A biaxial molecular magnet of spin 4 in a tilted field: bounds from sums of squares

A giant spin has the anisotropy D S_z² + E′(S_x² − S_y²), with D = −1 and E′ = 0.3, so that z is its easy axis and x its hard one. The Zeeman field is (20, 0, 4). On the 9 states of S = 4, with [S_x, S_y] = iS_z,
H = 0.3 S_x² − 0.3 S_y² − S_z² − 20 S_x − 4 S_z.
Bound the lowest eigenvalue E.

Bounds are rounded outwards (lower ones down, upper ones up). Gaps and percentages come from the printed numbers, unless stated otherwise.

A coherent state along the unit vector n has ⟨S_x²⟩ = 14 n_x² + 2, so ⟨H⟩ = 4.2 n_x² − 4.2 n_y² − 14 n_z² − 80 n_x − 16 n_z − 2. At n = (√0.8911, 0, 0.33), E ≤ −80.5804. At the unrounded minimum the curvatures of ⟨H⟩/S are 13.089 and 16.993, so harmonic fluctuations would lower its −80.58047 by (√16.993 − √13.089)²/4, to −80.64407 (uncertified). With m the projection on the unrounded best n, the states m = 3 and 2 lie 15.0 and 31.6 above m = 4, and |⟨4|H|2⟩| ≈ 1.48. Mixing m ≥ 2 gives E ≤ −80.64966 and m ≥ 0 gives E ≤ −80.65057.

Berezin–Lieb. H is an integral over coherent-state projectors, which resolve the identity, of a function found by S_x → 5 n_x and S_x² → 5·5.5 n_x² − 2.5. So E is at least that function's minimum on the sphere. The function is 8.25 n_x² − 8.25 n_y² − 27.5 n_z² − 100 n_x − 20 n_z + 2.5. Adding 48.675 (n² − 1) and completing squares, E ≥ 2.5 − 48.675 − 50²/56.925 − 10²/21.175 ≥ −94.8150.

Real squares. Adding 2.13 times the Casimir S_x² + S_y² + S_z² = 20 gives H + 42.6 = 2.43 S_x² + 1.83 S_y² + 1.13 S_z² − 20 S_x − 4 S_z. Completing each square, E ≥ −42.6 − 10²/2.43 − 2²/1.13 ≥ −87.2921. Equality would need the sharp values S_x ≈ 4.12, S_y = 0 and S_z ≈ 1.77, against ΔS_y ΔS_z ≥ |⟨S_x⟩|/2 ≈ 2.06.

Complex squares are positive too, and bring in the commutators:
A = 2.473 S_x + 0.95 iS_y − 9.335, A†A = 6.115729 S_x² + 0.9025 S_y² − 46.17091 S_x − 2.34935 S_z + 87.142225,
B = 1.173 S_z − 1.33 iS_y − 1.525, B†B = 1.7689 S_y² + 1.375929 S_z² − 1.56009 S_x − 3.57765 S_z + 2.325625.
With 2.173 times the Casimir,
H + 43.46 = 2.473 S_x² + 1.873 S_y² + 1.173 S_z² − 20 S_x − 4 S_z = A†A/2.473 + B†B/1.173 + r S_y² − 9.335²/2.473 − 1.525²/1.173,
where r = 1.873 − 0.95²/2.473 − 1.33²/1.173 ≈ 4.5×10⁻⁵ > 0. So E ≥ −43.46 − 9.335²/2.473 − 1.525²/1.173 ≥ −80.6801.

Diagonalization gives E ≤ −80.650585, which is about 0.0701 below the best coherent state's −80.58047. Gaps are shares of that 0.0701. The ground state's unrounded moments give ⟨A†A/2.473⟩ ≈ 0.019, ⟨B†B/1.173⟩ ≈ 0.010 and ⟨r S_y²⟩ ≈ 7.9×10⁻⁵. The harmonic estimate is too high by 9.3%. The best sums of squares of polynomials of degree d in the spin give these bounds, beside the (uncertified) moments of their dual solutions. Each row has its own certificate, which isn't printed, so d = 1 can beat the rounded squares above.
d | operators | E ≥ | gap | ⟨S_x²⟩ | ⟨S_y²⟩ | ⟨S_z²⟩ | ⟨S_x⟩ | ⟨S_z⟩ | time
1 | 4 | −80.679901 | 42% | 14.51 | 1.67 | 3.82 | 3.78 | 1.30 | 20 ms
2 | 9 | −80.650586 | 0.0014% | 14.51 | 1.76 | 3.73 | 3.78 | 1.31 | 60 ms
exact | – | −80.650586 | – | 14.51 | 1.76 | 3.73 | 3.78 | 1.31 | –

For other spins, with the linear terms multiplied by S/4, the energy, that scale and each method's gap are below. The row S = 4 uses the figures above, and the others unrounded ones.
S | E ≤ | scale | Berezin–Lieb | real squares | d = 1 | d = 2
2 | −20.7596 | 0.0298 | 23841% | 10416% | 105% | ≤0.01%
4 | −80.6505 | 0.0701 | 20206% | 9474% | 42% | 0.0014%
8 | −317.8657 | 0.149 | 19169% | 9266% | 19% | ≤0.01%
16 | −1262.0449 | 0.305 | 18833% | 9235% | 8.8% | ≤0.01%